Quantum bond vibrations in a C₁₉H₁₃ skeleton with three six-membered rings and one seven-membered ring

In a Su–Schrieffer–Heeger model without Coulomb terms, 19 π electrons in all, each of spin ½, move on 19 carbon atoms, bonded along 1–2–3–4–5–6–1, 3–10–9–8–7–4, 7–15–14–13–12–11–8, 13–19–18–17–16–14. The one-electron matrix h has −t on each of the 22 bonds, and each t is the coordinate of its own untruncated oscillator, with the potential (t − 1)²/κ and the quantum ω. In units of an unstrained bond's hopping, κ = 0.5 and ω = 0.2. Enclose the ground energy E, counted from the free oscillators' zero-point energy.

Bounds are rounded outwards (lower ones down, upper ones up), and both terms of a bond's energy are rounded so as to lower it. The tables' gaps come from the printed numbers.

At t = 1, det(x + h) = (x² − 2)(x¹⁷ − 20x¹⁵ + 160x¹³ − 662x¹¹ − 2x¹⁰ + 1536x⁹ + 18x⁸ − 2032x⁷ − 56x⁶ + 1486x⁵ + 78x⁴ − 544x³ − 50x² + 76x + 12). The occupied Hückel levels are −2.463, −2.196, −1.812, −1.502, −1.414, −1.202, −1.078, −0.734, −0.697, 0.173, the last singly, which before rounding give −26.024. A Lewis structure that doubles 1–6, 3–10, 4–5, 7–15, 8–9, 11–12, 13–19, 14–16, 17–18, at t = 1.5, gives E ≤ −9·2.5 = −22.5.

At any geometry the electrons' energy is at least −tr|X|, with X = h − μ, and tr|X| ≤ tr(A + XA⁻¹X)/2 for every matrix A > 0. That is quadratic in the t's, so H lies above a set of softened harmonic oscillators. For μ = 0 and a diagonal A, each atom adds −A/2. A bond gains −ct², with c the mean of 1/A on its two atoms, and its ground energy is −c/(1 − κc) + (ω/2)(√(1 − κc) − 1).
A = 2, as in McClelland's bound, gives E ≥ −19·1 − 22(0.6667 + 0.0134) = −33.9622. Better, take A = 1.9 on the 13 atoms with two bonds and 2.3 on the six atoms with three bonds:
eight bonds of type 2–2: c = 10/19, 1 − κc = 14/19, energy −0.7143 − 0.0142
ten bonds of type 2–3: c = 210/437, 1 − κc = 332/437, energy −0.6326 − 0.0129
four bonds of type 3–3: c = 10/23, 1 − κc = 18/23, energy −0.5556 − 0.0116
So E ≥ −(13·1.9 + 6·2.3)/2 − 8·0.7285 − 10·0.6455 − 4·0.5672 = −33.8018.

From above, relaxing the bonds to t = 1 + κp, with p the bond order, moves the levels to −3.15, −2.84, −2.36, −1.95, −1.86, −1.54, −1.40, −0.99, −0.96, 0.20, at an elastic cost of 3.951. From the unrounded levels, that determinant gives E ≤ −29.964, and mixing in states with one phonon and one electron–hole pair gives E ≤ −30.075 (40 ms). The tables give upper minus lower bound relative to the upper bound's gain over Hückel, here 4.051. The choice A = |X|, with μ at the Fermi level, makes the inequality exact at one geometry, but here μ lies on the half-filled level, so |X| is singular. The first two rows are worked above, and the last bound is a separate certificate with a full matrix A.
A | E ≥ | gap
a number | −33.9622 | 96%
by number of bonds | −33.8018 | 92%
optimized (20 ms) | −30.608 | 13%

The optimized A leaves frequencies of 0.58 to 0.88 times ω. Against the determinant it loses 0.644, 24% of that in the potential's minimum and 76% in zero-point energy, while the phonon admixture gains 0.111. Uncertified:
bonds | relaxed t | mean t in the lower bound
1–2 | 1.36 | 1.35
1–6 | 1.30 | 1.30
2–3 | 1.28 | 1.28
3–4 | 1.27 | 1.27
3–10, 13–14 | 1.26 | 1.25
4–5 | 1.30 | 1.29
4–7 | 1.22 | 1.22
5–6 | 1.35 | 1.35
7–8 | 1.25 | 1.25
7–15 | 1.31 | 1.31
8–9, 14–16 | 1.29 | 1.28
8–11 | 1.23 | 1.24
9–10 | 1.36 | 1.36
11–12 | 1.40 | 1.38
12–13 | 1.21 | 1.22
13–19 | 1.31 | 1.30
14–15 | 1.25 | 1.26
16–17 | 1.34 | 1.34
17–18 | 1.32 | 1.31
18–19 | 1.33 | 1.34

one change | range of relaxed t | E ≥, optimized A | E ≤ | gap
ω = 0.03 | as above | −30.143 | −29.982 | 4.1%
ω = 0.3 | as above | −30.844 | −30.122 | 18%
ω = 0.5 | as above | −31.284 | −30.204 | 26%
ω = 1 | as above | −32.284 | −30.364 | 44%
κ = 0.1 | 1.05 to 1.08 | −27.009 | −26.837 | 21%
κ = 0.2 | 1.09 to 1.16 | −27.926 | −27.649 | 17%
κ = 0.3 | 1.13 to 1.24 | −28.828 | −28.459 | 15%
κ = 1.2 | 1.44 to 2.01 | −36.726 | −35.714 | 10%
κ = 1.5 | 1.52 to 2.29 | −39.331 | −38.131 | 9.9%